Boundary terms in a cluster bound for the Kondo–Heisenberg model on a two-dimensional net with triangles and two sites per cell at n = 13/8

Spin-½ electrons move on an infinite two-dimensional lattice with sites A and B in each cell. Each site i also has a localized spin ½, labelled i′. Each cell's bonds, with the far end's cell offset in brackets, are of three types:
  α: A–B
  β: A–A(1,0), B–B(1,1)
  γ: B–A(1,0), A–B(1,1)
Each site has five bonds.

  H = Σ_bonds [−t T_ij + J′ S_i′·S_j′] + Σ_sites J_K S_i·S_i′,

with T_ij = Σ_σ (c†_iσ c_jσ + h.c.), n_i = n_i↑ + n_i↓ and S_i the spin at i. Here t = 1, J′ = 0.5 and J_K = 1.5. There are n = 13/8 electrons per site, or 13/4 per cell, and e is the ground-state energy per site.

Take the cluster A00 A11 B11 A21, with sites numbered 1 to 4 in that order. Sites are named by position, so B10 is site B of cell (1,0). Which equalities between the means of equivalent operators raise its lower bound on e most, starting from equal weights?

Bounds are rounded outwards (lower ones down, upper ones up). Gaps and percentages come from the printed numbers.

Averaging a ground state over the lattice's symmetries keeps its energy and gives equivalent terms equal means. All sites are equivalent. So if a cluster operator h has the same total coefficient, for each type of term, as one cell of H − μ Σ n_i, then 2e − 3.25μ = ⟨h⟩, which is at least the lowest level λ of h over all sectors of particle number and Sᶻ. Each bound has its own best μ, and a cluster's means refer to a mixture of the lowest states of h with the right density. The cluster has the bonds α 23, β 24, γ 13 34. Equal weights give
  h = −(T_13 + T_23 + T_34) − 2 T_24 + 0.75(S_1·S_1′ + S_2·S_2′ + S_3·S_3′ + S_4·S_4′) + 0.5(S_1′·S_3′ + S_2′·S_3′ + S_3′·S_4′) + S_2′·S_4′ − μ[0.5(n_1 + n_2 + n_3 + n_4)],
and e ≥ −2.0862 at μ ≈ 4.06. The largest sector has 346 states. Some of the means that should agree are (uncertified)
  S_1·S_1′ −0.0004, S_2·S_2′ −0.071, S_3·S_3′ 0.001, S_4·S_4′ −0.071;
  S_1′·S_3′ −0.750, S_3′·S_4′ −0.002;
  n_1 1.999, n_2 1.254, n_3 1.994, n_4 1.254.

Upper bounds come from trial states. Uncorrelated sites, filled at random so as to minimize just the on-site terms, have energy −27/64. A Fermi sea among frozen local spins (hardly any net spin) gives e ≤ −1.1475. Separate strips holding 7/10 of the bonds, in matrix-product states of bond dimension 50, give e ≤ −1.0887. A gap is the distance from a lower bound to −1.1475, relative to the energy −27/64 + 1.1475 ≈ 0.7256 gained over the uncorrelated sites.

If operators F and G are equivalent in the lattice, a multiple of F − G may be added to h, and the best one forces ⟨F⟩ = ⟨G⟩. We write d_i = n_i↑ n_i↓, Y_ij = Σ_σ (c†_iσ c_jσ + h.c.)(n_i,−σ − n_j,−σ)² and S_ij = ½ c†_i σ c_j + h.c. (σ being the Pauli matrices). For the five types of operator whose means disagree most, among simple ones on up to three orbitals, imposing just the most violated relation gives
  n_3 S_3′·S_4′ − n_1 S_1′·S_3′, with mean 1.495: e ≥ −1.9886;
  n_4 S_3′·S_4′ − n_3 S_1′·S_3′, with mean 1.492: e ≥ −1.9652;
  n_1 n_3 − n_3 n_4, with mean 1.488: e ≥ −1.8925;
  n_1 d_3 − n_3 d_4, with mean 1.126: e ≥ −1.9198;
  S_3′·S_4′ − S_1′·S_3′, with mean 0.748: e ≥ −1.9891.
Each step below makes such trials and keeps the best, reoptimizing all coefficients. An arrow is a translation, and ~ another symmetry.
step | F | G | their sites | ⟨F⟩, ⟨G⟩ before | both after | lower bound | its rise as a share of the starting gap
1 | n_1 n_3 | n_3 n_4 | A00 B11 ~ B11 A21 | 3.986, 2.498 | 3.026 | −1.8925 | 21%
2 | T_13 | T_34 | A00 B11 ~ B11 A21 | 0.469, −0.463 | 0.556 | −1.7978 | 10%
3 | d_4 S_3′·S_4′ | d_3 S_1′·S_3′ | A21 B11 ~ B11 A00 | −0.055, −0.504 | −0.313 | −1.7465 | 5.5%
4 | Y_34 | Y_13 | B11 A21 ~ A00 B11 | 0.300, 0.021 | 0.016 | −1.7244 | 2.4%
5 | S_4·S_4′ | S_1·S_1′ | A21 → A00 | 0.008, −0.256 | −0.092 | −1.7011 | 2.5%
6 | n_3 S_3′·S_4′ | n_1 S_1′·S_3′ | B11 A21 ~ A00 B11 | −0.208, −0.575 | −0.450 | −1.6873 | 1.5%
7 | n_1 S_1′·S_3 | n_3 S_3′·S_4 | A00 B11 ~ B11 A21 | 0.067, −0.051 | 0.046 | −1.6849 | 0.3%
8 | S_4′·S_34 | S_3′·S_13 | A21 B11 ~ B11 A00 | 0.213, 0.060 | 0.171 | −1.6805 | 0.5%
9 | d_3 S_4·S_4′ | d_1 S_3·S_3′ | B11 A21 ~ A00 B11 | −0.128, −0.190 | −0.147 | −1.6796 | 0.1%

At step 2 the largest mismatch, 1.259 between n_3 S_3′·S_4′ and n_1 S_1′·S_3′, would have gained 0.0523, against 0.0947 for the one kept. Steps 1, 3, 4, 6, 7, 8 and 9 bring in operators that h did not contain. Rounded to three decimals, the final certificate, at μ = 3.269, adds to h
  0.697(n_1 n_3 − n_3 n_4) + 0.899(T_13 − T_34) + 0.153(d_4 S_3′·S_4′ − d_3 S_1′·S_3′) + 0.206(Y_34 − Y_13) + 0.438(S_4·S_4′ − S_1·S_1′) + 0.121(n_3 S_3′·S_4′ − n_1 S_1′·S_3′) + 0.153(n_1 S_1′·S_3 − n_3 S_3′·S_4) + 0.14(S_4′·S_34 − S_3′·S_13) + 0.057(d_3 S_4·S_4′ − d_1 S_3·S_3′).
With 0, 1, 2, … electrons the lowest levels are about −1.13, −6.16, −11.04, −12.41, −13.77, −13.983, −13.984, −13.983, −13.967. The proved minimum gives e ≥ [−13.9838 + 3.269 × 3.25]/2 ≥ −1.6798. A separate certificate, not shown, has less rounded coefficients, and its own minimum over all particle numbers gives −1.6796.

Optimizing the weights of H's terms imposes 8 relations and gives −1.6722. Whole families (on any orbitals, primed or not), with P_ij = c†_i↑ c†_i↓ c_j↓ c_j↑ + h.c. and X_ij = Σ_σ (c†_iσ c_jσ + h.c.) n_i,−σ, add to that:
family | more relations | lower bound | share of that gap closed
+ d_k S_i·S_j | 9 | −1.6618 | 2.0%
+ S_k·S_ij | 3 | −1.6620 | 1.9%
+ n_k S_i·S_j | 9 | −1.6636 | 1.6%
+ n_i n_j | 1 | −1.6697 | 0.5%
+ n_i d_j | 3 | −1.6704 | 0.3%
+ d_i d_j | 1 | −1.6706 | 0.3%
+ S_i·S_j | 4 | −1.6707 | 0.3%
+ X_ij | 3 | −1.6711 | 0.2%
+ d_i | 3 | −1.6711 | 0.2%
+ Y_ij | 1 | −1.6718 | 0.1%
+ P_ij | 1 | −1.6718 | 0.1%
+ the families on up to two orbitals together | 17 | −1.6660 | 1.2%
+ the families on up to three orbitals together | 38 | −1.6519 | 3.9%
The first eight families' largest mismatches at the optimized weights are d_3 S_1·S_1′ −0.150 against d_4 S_3·S_3′ −0.195; S_4′·S_34 0.259 against S_3′·S_13 0.141; n_3 S_1·S_3′ −0.023 against n_4 S_3·S_4′ −0.088; n_1 n_3 2.576 against n_3 n_4 2.531; n_3 d_1 0.975 against n_4 d_3 0.918; d_1 d_3 0.344 against d_3 d_4 0.303; S_1·S_3′ −0.006 against S_3·S_4′ −0.043; X_34 0.501 against X_13 0.462.
The last row took 1 s from a warm start, and the nine chosen relations reach 94% of its gain over their starting point.

The gap 0.5044 of the best bound splits among the terms of H by the difference of their uncertified means:
term | coefficient per site | mean in the bound | in the best trial state | part of the gap
S_i·S_i′ | 1.5 | −0.167 | −0.029 | 0.207
T_ij on α bonds | −0.5 | −0.169 | 0.027 | −0.098
S_i′·S_j′ on α bonds | 0.25 | −0.134 | 0.250 | 0.096
T_ij on β bonds | −1 | 0.591 | 0.511 | 0.080
S_i′·S_j′ on β bonds | 0.5 | −0.332 | −0.250 | 0.041
T_ij on γ bonds | −1 | 0.566 | 0.391 | 0.175
S_i′·S_j′ on γ bonds | 0.5 | −0.256 | −0.250 | 0.003

Result: −1.6519 ≤ e ≤ −1.1475, a gap of 70%. The lower bound comes from adding the families on up to three orbitals together, by a separate certificate that is not shown.